A one-dimensional cluster A₃B₂ with contact forces

The real line holds three bosons A of mass 1 and two bosons B of mass 9. H = Σpᵢ²/2mᵢ + Σgᵢⱼδ(xᵢ − xⱼ) over ten pairs (ħ = 1), where g(AA) = −1, g(AB) = −2 and g(BB) = −2. Is A₃B₂ stable, and where is the bottom E of its spectrum?

Decimal bounds, including those on the margin of stability, are rounded outwards (lower ones down, upper ones up). Percentages come from the printed bounds.

A pair of reduced mass μ has the cusp exp(−κ|x|), with κ = −μg: κ(AA) = 1 × 1/2 = 1/2, κ(AB) = 2 × 9/10 = 9/5 and κ(BB) = 2 × 9/2 = 9. So A₂ is bound at −½ × 1/2 × 1 = −1/4, AB is bound at −½ × 9/5 × 2 = −9/5 and B₂ is bound at −½ × 9 × 2 = −9.

Hall–Post: the internal kinetic energy is the sum of the pairs' relative ones with weights (mᵢ + mⱼ)/21, and each weight divides that pair's energy. That gives E ≥ −3 × (1/4)/(2/21) − 6 × (9/5)/(10/21) − 9/(6/7) = −8211/200 = −41.0550.

Barta: E is at least the least Hψ/ψ of any positive ψ. The product ψ of the ten cusps cancels every δ, and decays in each gap at the rate a = Σκ of the pairs spanning it. With vᵢ = −∂ᵢ ln ψ/mᵢ, the six orderings up to reflection have
ordering | a | v | Hψ/ψ = −Σ½mv² | probability, rounded to sum to 1
AAABB | 23/5, 41/5, 54/5, 72/5 | −23/5, −18/5, −13/5, −2/5, 8/5 | −529/50 − 162/25 − 169/50 − 18/25 − 288/25 = −817/25 | 0.2035
AABAB | 23/5, 41/5, 77/5, 72/5 | −23/5, −18/5, −4/5, 1, 8/5 | −529/50 − 162/25 − 72/25 − 1/2 − 288/25 = −799/25 | 0.1427
AABBA | 23/5, 41/5, 77/5, 23/5 | −23/5, −18/5, −4/5, 6/5, 23/5 | −529/50 − 162/25 − 72/25 − 162/25 − 529/50 = −37 | 0.4468
ABAAB | 23/5, 77/5, 77/5, 72/5 | −23/5, −6/5, 0, 1, 8/5 | −529/50 − 162/25 − 1/2 − 288/25 = −727/25 | 0.0760
ABABA | 23/5, 77/5, 77/5, 23/5 | −23/5, −6/5, 0, 6/5, 23/5 | −529/50 − 162/25 − 162/25 − 529/50 = −853/25 | 0.1189
BAAAB | 72/5, 77/5, 77/5, 72/5 | −8/5, −1, 0, 1, 8/5 | −288/25 − 1/2 − 1/2 − 288/25 = −601/25 | 0.0121
The least value, in AABBA, proves E ≥ −37. The probabilities go as 1/Πa, halved for ABABA and BAAAB with no separate mirror image, and averaging with their unrounded values gives E ≤ −34.3000.

The v need not be a gradient. Squaring ∂ᵢ + mᵢvᵢ proves E ≥ −max Σ½mv² whenever the separation speeds of two neighbours, before and after their exchange, add up to at least −2g: 2 for AA, 4 for AB and 4 for BB. The optimum rounds to this, with v reversed and negated in mirror images.
ordering | v | Σ½mv²
AAABB | −4.74, −3.74, −2.74, −0.38, 1.62 | 34.441
AABAB | −4.61, −3.61, −0.89, 0.75, 1.73 | 34.45585
AABBA | −4.48, −3.48, −0.79, 1.21, 4.23 | 34.43375
ABAAB | −4.48, −1.41, −0.13, 0.87, 1.83 | 34.4386
ABABA | −4.35, −1.31, 0, 1.31, 4.35 | 34.3674
BAAAB | −1.93, −1, 0, 1, 1.93 | 34.5241
In AABBA, for instance, AA has 2 × 1 = 2, AB has 2.69 + 1.31 = 4 with ABABA, BB has 2 × 2 = 4 and BA has 3.02 + 0.98 = 4 with AABAB. Hence E ≥ −34.5241.

For an upper bound, let the rate in a gap depend freely on the two groups that it separates: a = 4.4 for A–A₂B₂, 14.9 for B–A₃B, 8 for A₂–AB₂, 15.7 for AB–A₂B and 10.9 for B₂–A₃.
ordering | probability, rounded to sum to 1 | v | Σ½mv² | contacts Σga
AAABB | 0.1980 | −4.4, −3.6, −2.9, −4/9, 149/90 | 33.59 | −4.4 − 8 − 21.8 − 29.8 = −64
AABAB | 0.1375 | −4.4, −3.6, −77/90, 0.8, 149/90 | 32.11 | −4.4 − 16 − 31.4 − 29.8 = −81.6
AABBA | 0.4655 | −4.4, −3.6, −77/90, 113/90, 4.4 | 36.23 | −4.4 − 16 − 31.4 − 8.8 = −60.6
ABAAB | 0.0701 | −4.4, −113/90, 0, 0.8, 149/90 | 29.43 | −8.8 − 31.4 − 15.7 − 29.8 = −85.7
ABABA | 0.1186 | −4.4, −113/90, 0, 113/90, 4.4 | 33.55 | −8.8 − 31.4 − 31.4 − 8.8 = −80.4
BAAAB | 0.0103 | −149/90, −0.8, 0, 0.8, 149/90 | 25.31 | −29.8 − 15.7 − 15.7 − 29.8 = −91
The unrounded entries give E ≤ −34.3496, and sums of 3, 8 and 24 such functions, with identical particles told apart and then symmetrized, give −34.3615, −34.3750 and −34.3799 (3.6 s).

Against E ≤ −34.3799, relative gaps are 19% for Hall–Post, 7.6% for Barta and 0.15% for the unrounded v, whose bound is −34.4311 (10 ms). Uncertified, the optimum's multipliers (and the trial state) give probability 0.485 (0.471) to AABBA, 0.192 (0.196) to AAABB and 0.132 (0.136) to AABAB, the trial state's three likeliest orderings, while ⟨δ⟩ is 2.24 (2.22) for AA, 3.49 (3.48) for AB and 10.12 (10.19) for BB.

The same bound on the fragments gives thresholds of at least −23.8431 for A + A₂B₂, at least −15.6992 for A₂ + AB₂, −10 for B₂ + A₃, at least −8.9482 for B + A₃B and at least −6.4999 for AB + A₂B. So A₃B₂ is stable, by at least 10.5368, or about 31% of |E|.